Weighted cluster bounds for the infinite-U Hubbard model on the checkerboard lattice at n = 2/3

Spin-½ electrons move on an infinite two-dimensional lattice with sites A and B in each cell, and the operators c are projected so that no site is doubly occupied. Each cell's bonds, with the far end's cell offset in brackets, are of two types:
  α (sides): A–B, A–B(1,0), B–A(0,1), A–B(1,−1), with t = −1
  β (diagonals): A–A(1,0), B–B(0,1), with t = −0.5
Each site has six bonds.

  H = −Σ_bonds t T_ij,

with T_ij = Σ_σ (c†_iσ c_jσ + h.c.) and n_i = n_i↑ + n_i↓. There are n = 2/3 electrons per site, or 4/3 per cell, and e is the ground-state energy per site. How well do clusters of 2 to 10 sites bound e from below?

Bounds are rounded outwards (lower ones down, upper ones up). Unless stated otherwise, gaps and percentages come from the printed numbers.

Single bonds. Sharing each site's terms equally among its bonds writes H − μ Σ n_i, with μ = 3, as a sum of two-site operators h.
  α, 4 per cell: h = T_12 − 0.5(n_1 + n_2). With N = 0 to 2 electrons the lowest levels are 0, −1.5 and −1.
  β, 2 per cell: h = 0.5 T_12 − 0.5(n_1 + n_2). The levels are 0, −1 and −1.
A cell has ⟨Σ n_i⟩ = 4/3, so e ≥ [4 × (−1.5) + 2 × (−1) + 3 × 4/3]/2 = −2.0000.

Upper bounds come from trial states. Uncorrelated sites, filled at random, have energy 0. A Fermi sea with one fixed spin direction on each site (a net spin of 0.33 per site) gives e ≤ −0.8649. Separate strips holding 5/6 of the bonds, in matrix-product states of bond dimension 50, give e ≤ −0.7939. A gap is the distance from a lower bound to −0.8649, relative to the energy 0.8649 gained over the uncorrelated sites.

Anderson's clusters. Averaging a ground state over the lattice's symmetries keeps its energy and gives equivalent terms equal means. All sites are equivalent. So if a cluster operator h has the same total coefficient, for each type of term, as one cell of H − μ Σ n_i, then 2e − (4/3)μ = ⟨h⟩, which is at least the lowest level λ of h over all sectors of particle number and Sᶻ. Each bound has its own best μ, and a cluster's means refer to a mixture of the lowest states of h with the right density. The table gives the lower bound on e when each total is shared equally, and when the shares are optimized. Sites are named by position, so B10 is site B of cell (1,0).
row | sites | shape | bonds | largest sector | equal weights | optimized | gap | seconds
(a) | A01 B10 A11 | triangle | 2α 1β | 6 | −1.6862 | −1.6667 | 93% | <0.1
(b) | A01 B10 A11 B11 | complete graph | 4α 2β | 12 | −1.2288 | −1.2288 | 42% | <0.1
(c) | A01 B01 B10 A11 B11 | four triangles, one dangling site | 5α 2β | 30 | −1.2162 | −1.1213 | 30% | 0.1
(d) | A01 B01 A02 B10 A11 B11 | four triangles, 4-ring | 7α 2β | 90 | −1.2426 | −1.0954 | 27% | 0.3
(e) | A01 A02 B10 A11 B11 A12 | five triangles | 6α 3β | 90 | −1.2633 | −1.0651 | 23% | 0.2
(f) | A01 A02 B10 A11 B11 A12 B12 | eight triangles | 8α 4β | 210 | −1.1561 | −1.0446 | 21% | 0.2
(g) | A01 B01 A02 B10 A11 B11 A12 B12 | eight triangles, 4-ring | 10α 4β | 560 | −1.1315 | −1.0176 | 18% | 0.6
(h) | A01 B01 A02 B10 A11 B11 A12 B12 B21 | eight triangles, two 4-rings | 12α 4β | 1680 | −1.0908 | −1.0048 | 16% | 2
(i) | A01 B01 A02 B02 B10 A11 B11 A12 B12 | nine triangles, 4-ring | 11α 5β | 1680 | −1.1487 | −1.0074 | 16% | 5
(j) | A01 A02 B10 A11 B11 A12 B12 B20 A21 B21 | twelve triangles, 4-ring | 13α 6β | 4200 | −1.1048 | −0.9867 | 14% | 10
With equal weights (d), (e), (i) and (j) each lose to some smaller cluster. Optimized, (e) with 6 sites beats every equal-weight row.

Number the sites as listed, from 1. Row (a) has bonds α 12 23, β 13. Its optimized weights, at μ = 0, round to
  h = 4(T_12 + T_23)/2 + T_13 + 0.67(n_1 + n_3)/2 − 0.67 n_2.
With 0, 1, 2, … electrons the lowest levels are about 0.00, −2.67, −3.333, 0.00. The proved minimum gives e ≥ −3.3334/2 = −1.6667.

Row (d) has bonds α 12 14 16 23 36 45 56, β 15 46. Its optimized weights, at μ = 0.61, round to
  h = 1.44(T_12 + T_36)/2 + 1.17(T_14 + T_56)/2 + 1.07 T_16 + 0.32 T_45 + (T_15 + T_46)/2 − 1.01(n_1 + n_6)/2 − 0.68(n_2 + n_3)/2 + 0.47(n_4 + n_5)/2.
The levels are about 0.00, −1.91, −2.90, −2.997, −3.004, −2.995, −1.22. The proved minimum gives e ≥ [−3.0045 + 0.61 × 4/3]/2 ≥ −1.0956. A separate certificate, not shown, has less rounded coefficients, and its own minimum over all particle numbers gives −1.0954.

Row (e) has bonds α 13 15 25 34 45 56, β 14 26 35. Its optimized weights, at μ = 0.74, round to
  h = 0.39(T_13 + T_34)/2 + 1.86(T_15 + T_45)/2 + 1.75(T_25 + T_56)/2 + 0.22 T_14 + 0.02 T_26 + 0.76 T_35 + 0.25(n_1 + n_4)/2 − 0.6(n_2 + n_6)/2 + 0.11 n_3 − 1.24 n_5.
The levels are about 0.00, −2.63, −3.103, −3.119, −3.120, −3.117, −1.48. The proved minimum gives e ≥ [−3.1199 + 0.74 × 4/3]/2 ≥ −1.0667. A separate certificate with less rounded coefficients gives −1.0651.

Row (h) has bonds α 12 14 16 23 36 38 45 56 59 67 78 79, β 15 37 46 68. In its certificate, at μ = 0.83, h is the sum over rows of the coefficient times the average of the operators.
operators | equal share | mean at equal shares (uncertified) | optimized coefficient, rounded
T_ij on α bonds, total 4:
  T_12, T_23, T_59, T_79 | 1/3 | −0.48 | 0.61
  T_14, T_38, T_45, T_78 | 1/3 | −0.55 | 0.41
  T_16, T_36, T_56, T_67 | 1/3 | −0.36 | 2.98
T_ij on β bonds, total 1:
  T_15, T_37 | 1/2 | −0.37 | 0.28
  T_46, T_68 | 1/2 | −0.30 | 0.72
n_i, total −1.66:
  n_1, n_3, n_5, n_7 | 4/9 | 0.63 | −0.53
  n_2, n_9 | 2/9 | 0.65 | −0.24
  n_4, n_8 | 2/9 | 0.72 | 0.09
  n_6 | 1/9 | 0.74 | −0.98
The levels are about 0.00, −2.11, −2.60, −2.89, −3.077, −3.113, −3.117, −3.118, −2.91, −1.66. The proved minimum gives e ≥ [−3.1181 + 0.83 × 4/3]/2 ≥ −1.0058. A separate certificate with less rounded coefficients gives −1.0048. Equal weights let ⟨T_16⟩ exceed ⟨T_14⟩ by 0.19, and the optimum brings both to about −0.43.

Reweighting (h) gains 0.0860, or 38% of its gap at equal weights. By the unrounded bounds of separate runs, reweighting only T_ij gives 54% of that gain and only n_i gives 14%.

The gap 0.1399 of (h) splits among the terms of H by the difference of their uncertified means:
term | coefficient per site | mean in the bound | in the best trial state | part of the gap
T_ij on α bonds | 2 | −0.433 | −0.355 | 0.156
T_ij on β bonds | 0.5 | −0.277 | −0.308 | −0.016

Result: −0.9867 ≤ e ≤ −0.8649, a gap of 14%. The lower bound comes from row (j), by a separate certificate that is not shown.